Bounds on the charge dispersion of a superconducting island with Josephson energy −5 cos φ − 6 cos 4φ + 5 cos 6φ

A superconducting island has H = 4(n − g)² + V in units of its charging energy e²/2C, with V = −5 cos φ − 6 cos 4φ + 5 cos 6φ. The phase φ has period 2π, and n = −i d/dφ counts Cooper pairs, with no cut-off. The offset charge is g. Bound the charge dispersion, Δ, which is the ground energy at g = ½ minus that at g = 0.

Bounds, including derived ones, are rounded outwards (lower ones down, upper ones up). The relative width of Δ's interval comes from the printed numbers.

Gauging g away makes ψ periodic at g = 0 and antiperiodic at g = ½. Let E₀ be the lowest periodic level, and E₊ and E₋ the lowest even and odd antiperiodic ones, so that Δ = min(E₊, E₋) − E₀. In z = cos φ, V = 160z⁶ − 288z⁴ + 138z² − 5z − 11. Each of these states has the sign of a known function G, so μₜ = ∫zᵗ Gψ dφ are moments of a positive measure (Handy and Bessis). Write (H − E)Gh = GR, with primes for d/dz. Then ∫GRψ = 0 for h = zᵗ is their recursion, and their Hankel minors are nonnegative.
For E₀, with G = 1 and μ₀ = 1:
  R = (4z² − 4)h″ + 4zh′ + (160z⁶ − 288z⁴ + 138z² − 5z − 11 − E)h
  160μₜ₊₆ − 288μₜ₊₄ + 138μₜ₊₂ − 5μₜ₊₁ + [(4t² − 11) − E]μₜ − 4t(t − 1)μₜ₋₂ = 0
  μ₆ = (11 + E + 5μ₁ − 138μ₂ + 288μ₄)/160
  μ₇ = (7μ₁ + Eμ₁ + 5μ₂ − 138μ₃ + 288μ₅)/160
  μ₈ = (139 + 9E + 45μ₁ − 1267μ₂ + 5Eμ₂ + 25μ₃ + 1902μ₄)/800
  μ₄μ₆ − μ₅² = (11μ₄ + Eμ₄ + 5μ₁μ₄ − 138μ₂μ₄ + 288μ₄² − 160μ₅²)/160 ≥ 0
For E₊, with G = cos(φ/2) and μ₀ = 1:
  R = (4z² − 4)h″ + (8z − 4)h′ + (160z⁶ − 288z⁴ + 138z² − 5z − 10 − E)h
  160μₜ₊₆ − 288μₜ₊₄ + 138μₜ₊₂ − 5μₜ₊₁ + [2(2t² + 2t − 5) − E]μₜ − 4tμₜ₋₁ − 4t(t − 1)μₜ₋₂ = 0
  μ₆ = (10 + E + 5μ₁ − 138μ₂ + 288μ₄)/160
  μ₇ = (4 + 2μ₁ + Eμ₁ + 5μ₂ − 138μ₃ + 288μ₅)/160
  μ₈ = (130 + 9E + 85μ₁ − 1312μ₂ + 5Eμ₂ + 25μ₃ + 1902μ₄)/800
  μ₄μ₆ − μ₅² = (10μ₄ + Eμ₄ + 5μ₁μ₄ − 138μ₂μ₄ + 288μ₄² − 160μ₅²)/160 ≥ 0
For E₋, with G = sin(φ/2) and μ₀ = 1:
  R = (4z² − 4)h″ + (8z + 4)h′ + (160z⁶ − 288z⁴ + 138z² − 5z − 10 − E)h
  160μₜ₊₆ − 288μₜ₊₄ + 138μₜ₊₂ − 5μₜ₊₁ + [2(2t² + 2t − 5) − E]μₜ + 4tμₜ₋₁ − 4t(t − 1)μₜ₋₂ = 0
  μ₆ = (10 + E + 5μ₁ − 138μ₂ + 288μ₄)/160
  μ₇ = (−4 + 2μ₁ + Eμ₁ + 5μ₂ − 138μ₃ + 288μ₅)/160
  μ₈ = (130 + 9E + 5μ₁ − 1312μ₂ + 5Eμ₂ + 25μ₃ + 1902μ₄)/800
  μ₄μ₆ − μ₅² = (10μ₄ + Eμ₄ + 5μ₁μ₄ − 138μ₂μ₄ + 288μ₄² − 160μ₅²)/160 ≥ 0

An h with R > 0 contradicts this, and so excludes E. For G = 1 and E = −2.9,
  h = −z⁸ − 100z⁷ − 170z⁶ + 190z⁵ + 370z⁴ − 60z³ − 170z² + 114z + 165
  h′ = −8z⁷ − 700z⁶ − 1020z⁵ + 950z⁴ + 1480z³ − 180z² − 340z + 114
  h″ = −56z⁶ − 4200z⁵ − 5100z⁴ + 3800z³ + 4440z² − 360z − 340
  R = −160z¹⁴ − 16000z¹³ − 26912z¹² + 59200z¹¹ + 108022z¹⁰ − 78115z⁹ − 156967.9z⁸ + 43800z⁷ + 102591z⁶ − 8701z⁵ − 29597z⁴ − 292z³ + 3097z² + 147.6z + 23.5
R is positive for −1 < z < 1, with minimum 7.6 at z ≈ 0.543. As h > 0 too, the local energy E + R/h exceeds E, and E₀ > −2.9 (Barta).
For G = 1 and E = −2,
  h = z⁸ + 50z⁷ + 70z⁶ − 95z⁵ − 156z⁴ + 30z³ + 68z² − 55z − 66
  h′ = 8z⁷ + 350z⁶ + 420z⁵ − 475z⁴ − 624z³ + 90z² + 136z − 55
  h″ = 56z⁶ + 2100z⁵ + 2100z⁴ − 1900z³ − 1872z² + 180z + 136
  R = 160z¹⁴ + 8000z¹³ + 10912z¹² − 29600z¹¹ − 44982z¹⁰ + 39055z⁹ + 65465z⁸ − 21550z⁷ − 41971z⁶ + 3715z⁵ + 11262z⁴ + 480z³ − 869z² − 115z + 50
R is positive for −1 < z < 1, with minimum 5.3 at z ≈ 0.799. Here h < 0, so the local energy E + R/h is below E, and E₀ < −2.
For G = cos(φ/2) and E = −3,
  h = −z⁶ + 2z⁴ + 0.1z³ − 0.9z² + 0.17z + 0.85
  h′ = −6z⁵ + 8z³ + 0.3z² − 1.8z + 0.17
  h″ = −30z⁴ + 24z² + 0.6z − 1.8
  R = −160z¹² + 608z¹⁰ + 16z⁹ − 858z⁸ + 3.4z⁷ + 510.2z⁶ − 21.16z⁵ − 103.5z⁴ + 0.06z³ + 3.95z² + 0.72z + 0.57
R is positive for −1 < z < 1, with minimum 0.019 at z ≈ 0.966. Also h > 0, so E₊ > −3.
For G = cos(φ/2) and E = −1.8,
  h = z⁶ − 0.3z⁵ − 1.6z⁴ − 0.14z³ + 0.85z² − 0.3z − 0.7
  h′ = 6z⁵ − 1.5z⁴ − 6.4z³ − 0.42z² + 1.7z − 0.3
  h″ = 30z⁴ − 6z³ − 19.2z² − 0.84z + 1.7
  R = 160z¹² − 48z¹¹ − 544z¹⁰ + 64z⁹ + 734.8z⁸ − 54.08z⁷ − 416.3z⁶ + 17.54z⁵ + 90.72z⁴ − 1.622z³ − 3.19z² + 0.12z + 0.14
R is positive for −1 < z < 1, with minimum 0.070 at z ≈ 0.766. Here h changes sign at z ≈ −0.890. Kept only where h < 0, so that hR < 0, the test function is a trial state of energy below E, so E₊ < −1.8.
Together these prove only E₊ − E₀ < 1.1. The table has the best bounds found as more moments are used, each with an exactly checked h. Diagonalization guides the search for E.

moments up to | E₀ | E₊ | E₋ | Δ | seconds
z⁶ | [−11.1, 12.0] | [−10.1, 13.0] | [−10.1, 12.9] | ≤ 24 | 0.1
z⁸ | [−8.7, 6.3] | [−8.5, 5.6] | [−6.5, 10.3] | ≤ 14.3 | 0.1
z¹⁰ | [−6.6, 1.2] | [−6.6, 1.3] | [−3.1, 8.5] | ≤ 7.9 | 0.1
z¹² | [−3.5, −0.5] | [−2.91, −1.97] | [0.6, 3.8] | ≤ 1.53 | 0.2
z¹⁶ | [−2.56, −2.43] | [−2.48, −2.35] | [1.92, 2.19] | ≤ 0.21 | 0.2
z²⁰ | [−2.4951, −2.4908] | [−2.4196, −2.4156] | [2.0504, 2.0571] | [0.0712, 0.0795] | 0.4
z²⁴ | [−2.493002, −2.492915] | [−2.417650, −2.417637] | [2.05367, 2.05384] | [0.075265, 0.075365] | 0.5
z²⁸ | [−2.49295899, −2.49295801] | [−2.41764387, −2.41764295] | [2.0537496, 2.0537527] | [0.07531414, 0.07531604] | 0.9

The last interval for Δ has a width of 2.5×10⁻⁵ times its midpoint. At g = ½ the ground state is even about φ = 0 in this gauge, and the first excitation energy lies in [4.47139255, 4.47139657].

The same method gives Δ as the capacitance is scaled, with V and the unit of energy kept.

factor | Δ
0.5 | [0.526951, 0.526976]
1 | [0.07531414, 0.07531604]
2 | [0.0044015, 0.0044095]
3 | [0.0004610978, 0.0004610981]